Cluster expansion of a lattice gas on the NbO net: how to share the energy among clusters

The infinite NbO net consists of the integer points (x, y, z) with one or two odd coordinates, with metric R² = x² + y² + z². Each site has an occupation n = 0 or 1, and H = Σ V nᵢnⱼ + Σ W nᵢnⱼnₖ − Σ μ nᵢ, counting each pair once, with couplings labelled by symmetry class. W acts on every image of the right triangle (1,0,0), (0,1,0), (1,1,0) (4 per site).

class | R² | example | pairs per site
1 | 1 | (1,0,0) to (1,1,0) | 2
2 | 2 | (1,0,0) to (0,1,0) | 4
3 | 3 | (1,1,0) to (0,0,1) | 4

Bound the ground-state energy per site, E₀, for (V₁, V₂, V₃, W, μ) = (3, 1, 1, −1, 14), (5, 2, 4, −1, 11) and (12, 3, 1, 2, 10).

With spatial averages θ = ⟨n⟩, P = ⟨nᵢnⱼ⟩ and T = ⟨nᵢnⱼnₖ⟩, the energy per site is E = 2V₁P₁ + 4V₂P₂ + 4V₃P₃ + 4WT − μθ. If a cluster's energy ε averages to E over its symmetry images, then E₀ ≥ min ε. Equal shares divide each coefficient by the number of such terms in the cluster. Optimized shares, from a linear program, move weight between terms that are congruent under the lattice's symmetries. Consistent marginals also allow differences of congruent products that are not in H, which average to zero too. Every bound is checked exactly on all states. The clusters need not be nested, and a site's letter also stands for its value.

sites | cluster | terms in θ, P₁, P₂, P₃, T | states up to symmetry
6 | a (1,0,0), b (0,1,0), c (1,1,0), d (0,0,1), e (1,0,1), f (0,1,1) | 6, 6, 6, 3, 6 | 13
9 | a (0,0,−1), b (1,0,−1), c (0,−1,0), d (1,−1,0), e (1,0,0), f (0,1,0), g (1,1,0), k (0,0,1), l (1,0,1) | 9, 8, 12, 8, 8 | 110
10 | a (0,0,−1), b (1,0,−1), c (0,−1,0), d (1,−1,0), e (−1,0,0), f (1,0,0), g (0,1,0), k (1,1,0), l (0,0,1), m (1,0,1) | 10, 8, 16, 8, 8 | 220
14 | a (−1,0,−1), b (0,0,−1), c (1,0,−1), d (−1,−1,0), e (0,−1,0), f (1,−1,0), g (−1,0,0), k (1,0,0), l (−1,1,0), m (0,1,0), o (1,1,0), p (−1,0,1), r (0,0,1), s (1,0,1) | 14, 16, 20, 16, 16 | 1422

The 6-site cluster can be checked by hand. The table below lists its states up to symmetry, with their sums of the terms in θ, P₁, P₂, P₃, T, and their energies.
For (3, 1, 1, −1, 14), equal shares for (θ, P₁, P₂, P₃, T) are (−7/3, 1, 2/3, 4/3, −2/3), which gives ε₁ ≥ −5.
For (5, 2, 4, −1, 11), equal shares are (−11/6, 5/3, 4/3, 16/3, −2/3), which gives ε₂ ≥ −7/3.
For (12, 3, 1, 2, 10), equal shares are (−5/3, 4, 2, 4/3, 4/3), which gives ε₃ ≥ −2.

abcdef | sums of its terms | 3ε₁ | 6ε₂ | 3ε₃
000000 | 0, 0, 0, 0, 0 | 0 | 0 | 0
000001 | 1, 0, 0, 0, 0 | −7 | −11 | −5
000011 | 2, 0, 1, 0, 0 | −12 | −14 | −4
000101 | 2, 1, 0, 0, 0 | −11 | −12 | 2
000111 | 3, 2, 1, 0, 1 | −15 | −9 | 19
001011 | 3, 0, 3, 0, 0 | −15 | −9 | 3
001100 | 2, 0, 0, 1, 0 | −10 | 10 | −6
001101 | 3, 1, 1, 1, 0 | −12 | 17 | 7
001111 | 4, 2, 3, 1, 1 | −14 | 28 | 30
010111 | 4, 3, 2, 1, 2 | −15 | 26 | 40
011110 | 4, 2, 2, 2, 0 | −10 | 56 | 24
011111 | 5, 4, 4, 2, 3 | −13 | 69 | 67
111111 | 6, 6, 6, 3, 6 | −12 | 114 | 114

For (3, 1, 1, −1, 14), take particles only where x + y + z ≡ 0 mod 2 (6-site cell, space group Pm-3m). Its moments (θ, P₁, P₂, P₃, T) are (1/2, 0, 1/2, 0, 0), so E₀ ≤ −5. The table gives a lowest state of each cluster under equal shares, and its lower bounds. Gaps, in brackets, are relative to the ordering energy (a uniformly random configuration’s energy minus this one’s), −4 + 5 = 1. Consistent marginals gain nothing over optimized shares on these clusters. An entry “same” repeats the bound to its left.

sites | lowest state | equal | optimized
6 | 000111 | −5 | same
9 | 010110101 | −49/9 (44%) | −5
10 | 0101110101 | −32/5 (140%) | −5
14 | 10110111101101 | −37/5 (240%) | −5

So E₀ = −5. On 9 sites equal shares pick 010110101, which, averaged over the cluster's symmetries, gives ⟨ae⟩ = 0 but ⟨bd⟩ = 1, although these are congruent.

For (5, 2, 4, −1, 11), take particles only at (1,0,0), (0,0,1), with periods (2,0,0), (0,2,0), (0,0,2) (6-site cell, space group P4/mmm). Its moments are (1/3, 0, 1/6, 0, 0), so E₀ ≤ −7/3. Gaps, in brackets, are relative to the ordering energy, 5/2 + 7/3 = 29/6. Consistent marginals gain nothing over optimized shares on these clusters.

sites | lowest state | equal | optimized
6 | 000011 | −7/3 | same
9 | 000100100 | −22/9 (2.3%) | −7/3
10 | 0101100101 | −7/2 (24%) | −7/3
14 | 00010100101000 | −22/7 (17%) | −7/3

So E₀ = −7/3. On 9 sites equal shares pick 000100100, which gives ⟨e⟩ = 0 but ⟨b⟩ = 1/2.

For (12, 3, 1, 2, 10), take particles only where x + z ≡ 0 mod 2 (3-site cell, space group I4/mmm). Its moments are (1/3, 0, 0, 1/3, 0), so E₀ ≤ −2. Gaps, in brackets, are relative to the ordering energy, 6 + 2 = 8. Consistent marginals gain nothing over optimized shares on these clusters.

sites | lowest state | equal | optimized
6 | 001100 | −2 | same
9 | 011001001 | −22/9 (5.6%) | −2
10 | 0001100100 | −3 (13%) | −2
14 | 00010100101000 | −20/7 (11%) | −2

So E₀ = −2.

The linear programs for the two largest clusters took 0.09 s on 10 sites and 0.8 s on 14 sites.